Exactly solvable pieces for the spin-1/2 Heisenberg model on the pendant-spin martini lattice, J = (1, 1, 1, 1)

Spins 1/2 sit on the infinite martini lattice with one extra site hanging from every site. Its 2D cell has eight sites (A1 to A3, B, C1 to C3, D), and B(0,−1) is B shifted by (0,−1) cells. Each cell's ten bonds form four symmetry classes:
class 1, J₁ = 1: A1–A2, A1–A3, A2–A3 (making triangles)
class 2, J₂ = 1: A1–B(0,−1), A2–B(−1,0), A3–B (making three-arm stars)
class 3, J₃ = 1: A1–C1, A2–C2, A3–C3 (to the pendant sites, making dimers)
class 4, J₄ = 1: B–D (to the pendant sites, making dimers)
H = Σ J Sᵢ·Sⱼ counts each bond once, with ħ = 1. Bound the ground-state energy per site, e.

Decimal bounds are rounded outwards (lower ones down, upper ones up). Gaps and percentages come from the printed numbers.

Let cₖ be the mean of ⟨S·S⟩ over class k. The classes have 3/8, 3/8, 3/8 and 1/8 bonds per site, so e = (3/8)c₁ + (3/8)c₂ + (3/8)c₃ + (1/8)c₄. An operator inequality on a small piece, averaged over its symmetry copies, constrains c₁, c₂, c₃ and c₄ in any state. Minimizing e under such constraints gives a lower bound. A piece's sites are numbered as listed, and a sum of spins shares its letter with its quantum number.

Single bonds allow −3/4 ≤ c₁, c₂, c₃, c₄ ≤ 1/4, so e ≥ −15/16, with the optimum c = (−3/4, −3/4, −3/4, −3/4).

Stars.
(a) On the two-arm star {A1, C1, B(0,−1)}, K = S₂+S₃ and T = S₁+K give S₁·K = (1/2)T(T+1) − (1/2)K(K+1) − 3/8, with minimum −1 at (K, T) = (1, 1/2) (next 0 at (0, 1/2), then 1/2 at (1, 3/2)). Its bonds 1–3 (class 2) and 1–2 (class 3) give c₂ + c₃ ≥ −1, which the last optimum's −3/2 violates.
(b) The two-arm star {B, A3, D} has the levels of (a). Its bonds 1–2 (class 2) and 1–3 (class 4) give c₂ + c₄ ≥ −1, which the last optimum's −3/2 violates.
(c) On the three-arm star {A1, A2, A3, C1}, K = S₂+S₃+S₄ and T = S₁+K give S₁·K = (1/2)T(T+1) − (1/2)K(K+1) − 3/8, with minimum −5/4 at (K, T) = (3/2, 1) (next −3/4 at (1/2, 0), then 1/4 at (1/2, 1)). Its bonds 1–2, 1–3 (class 1) and 1–4 (class 3) give 2c₁ + c₃ ≥ −5/4, which the last optimum's −9/4 violates.
(d) The three-arm star {A1, A2, C1, B(0,−1)} has the levels of (c). Its bonds 1–2 (class 1), 1–4 (class 2) and 1–3 (class 3) give c₁ + c₂ + c₃ ≥ −5/4, which the last optimum's −9/4 violates.
By (a), (b), (c) and (d), e = (1/8)(c₂ + c₃) + (1/8)(c₂ + c₄) + (1/8)(2c₁ + c₃) + (1/8)(c₁ + c₂ + c₃) ≥ −1/8 − 1/8 − 5/32 − 5/32 = −9/16, now at c = (−1/4, −1/4, −3/4, −3/4).

Simplices gain nothing, as c = (−1/4, −1/4, −3/4, −3/4) still satisfies the one inequality kept for these pieces: 3c₁ ≥ −3/4, from equal weights on the triangle {A1, A2, A3}.

Pieces with weighted inner bonds.
(e) On the tailed triangle {A1, C1, A2, A3}, K = S₃+S₄, L = S₂+K and T = S₁+L give 2S₁·L + S₃·S₄ = T(T+1) − L(L+1) + (1/2)K(K+1) − 3/2, with minimum −9/4 at (K, L, T) = (0, 1/2, 0) and (1, 3/2, 1) (next −5/4 at (1, 1/2, 0)). Its bonds 1–3, 1–4, 3–4 (class 1) and 1–2 (class 3), counted with their weights, give 5c₁ + 2c₃ ≥ −9/4, which the last optimum's −11/4 violates.
The new optimum also rests on a piece of an earlier kind.
(f) The three-arm star {B, A3, D, A1(0,1)} has the levels of (c). Its bonds 1–2, 1–4 (class 2) and 1–3 (class 4) give 2c₂ + c₄ ≥ −5/4, which the last optimum's −5/4 just meets.
By (a), (b), (f) and (e), e = (9/40)(c₂ + c₃) + (1/10)(c₂ + c₄) + (1/40)(2c₂ + c₄) + (3/40)(5c₁ + 2c₃) ≥ −9/40 − 1/10 − 1/32 − 27/160 = −21/40, now at c = (−3/20, −1/4, −3/4, −3/4).

Trial states give upper bounds.
Point the spins in a plane, with A1 at 0°, A2 at 120°, A3 at 240°, B at 60°, C1 at 180°, C2 at 300°, C3 at 60°, D at 240°, and turn them by 120° and 240° per cell along the two axes. Then c₁ = (1/4)cos 120°, c₂ = (1/4)cos 180°, c₃ = (1/4)cos 180° and c₄ = (1/4)cos 180°, so e ≤ −17/64 < −0.2656.
Put A2, B, C1 and C3 down and A1, A3, C2 and D up, reversing with each step along the first axis. Then 2 of 3, 3 of 3, 3 of 3 and 1 of 1 bonds are antiparallel, so c = (−1/12, −1/4, −1/4, −1/4) and e ≤ −1/4 = −0.25.
On each antiparallel bond, with i up and j down, now apply exp(−2iθ SˣᵢSʸⱼ), and write s = sin θ, u = cos θ. These gates commute, and a partner of spin S shortens a site's mean spin by u^(2S). Summing 2S over a site's partners gives m = 3 (A1, A3), 4 (A2, B) and 1 (C1, C2, C3, D). With g = uᵐ⁻¹, a gated bond's ⟨S·S⟩ is multiplied by gᵢgⱼ + s(gᵢ + gⱼ), and any other's by u^(2S) for each partner that its ends don't share:
  c₁ = (1/12)u⁴ − (1/6)u⁵ − (1/6)su² − (1/6)su³
  c₂ = −(1/6)u⁵ − (1/12)u⁶ − (1/6)su² − (1/3)su³
  c₃ = −(1/6)u² − (1/12)u³ − (1/4)s − (1/6)su² − (1/12)su³
  c₄ = −(1/4)u³ − (1/4)s − (1/4)su³
At s = 0.39, c ≈ (−0.1563, −0.3177, −0.3844, −0.3688) and e ≤ −0.3680.
Or isolate the bonds {A1, C1}, {A2, C2}, {A3, C3} and {B, D}, repeated in every cell. Rotation-averaged ground states make all other bonds vanish. So e ≤ (−4 × 3/4)/8 = −3/8 = −0.375.

Each row keeps the pieces above it, except in the last column. Gaps run from the exact fractions above to the −3/8 of the product of pieces, relative to its magnitude.
pieces added | inequalities kept for these pieces (the strongest for each left side) | e ≥ | gap | e ≥ from these and single bonds
single bonds | 8 | −0.9375 | 150% | −0.9375
stars | 12 | −0.5625 | 50% | −0.5625
simplices | 1 | −0.5625 | 50% | −0.7500
pieces with weighted inner bonds | 7 | −0.5250 | 40% | −0.6375
The last column also rests on:
  5c₁ + 2c₂ + 2c₃ ≥ −11/4, from weights 2 (1–2, 1–3, 1–4, 1–5) and 1 (4–5) on the 5-site piece {A1, C1, B(0,−1), A2, A3}
  for simplices, e = (3/8)c₂ + (3/8)c₃ + (1/8)c₄ + (1/8)(3c₁) ≥ −9/32 − 9/32 − 3/32 − 3/32 = −3/4
  for pieces with weighted inner bonds, e = (9/40)c₂ + (9/40)c₃ + (1/8)c₄ + (3/40)(5c₁ + 2c₂ + 2c₃) ≥ −27/160 − 27/160 − 3/32 − 33/160 = −51/80
Of the inequalities kept in all rows together, twelve aren't printed above, as no bound in the table needs them.

So −0.5250 ≤ e ≤ −0.3750. The product of pieces, with c = (0, 0, −3/4, −3/4), leaves slack 1/4 in (a), 1/4 in (b), 1/2 in (f) and 3/4 in (e). Multiplied by 9/40, 1/10, 1/40 and 3/40, that is 37.5%, 16.7%, 8.3% and 37.5% of the gap of 3/20. With e ≤ −3/8, single bonds and the lettered inequalities force c₁ ≥ −0.528; c₂ ≤ 0.150; c₃ ≤ 0.195.

Varying J₃ alone also uses:
  3c₂ + c₄ ≥ −3/2, from equal weights on the four-arm star {B, A3, D, A1(0,1), A2(1,0)}
  3c₁ ≥ −3/4, as above
The bound is then a broken line:
J₃ | optimal c | e ≥
0 to 2/5 | (−1/4, −1/4, −1/2, −3/4) | −9/32 − (3/16)J₃
2/5 to 2 | (−3/20, −1/4, −3/4, −3/4) | −39/160 − (9/32)J₃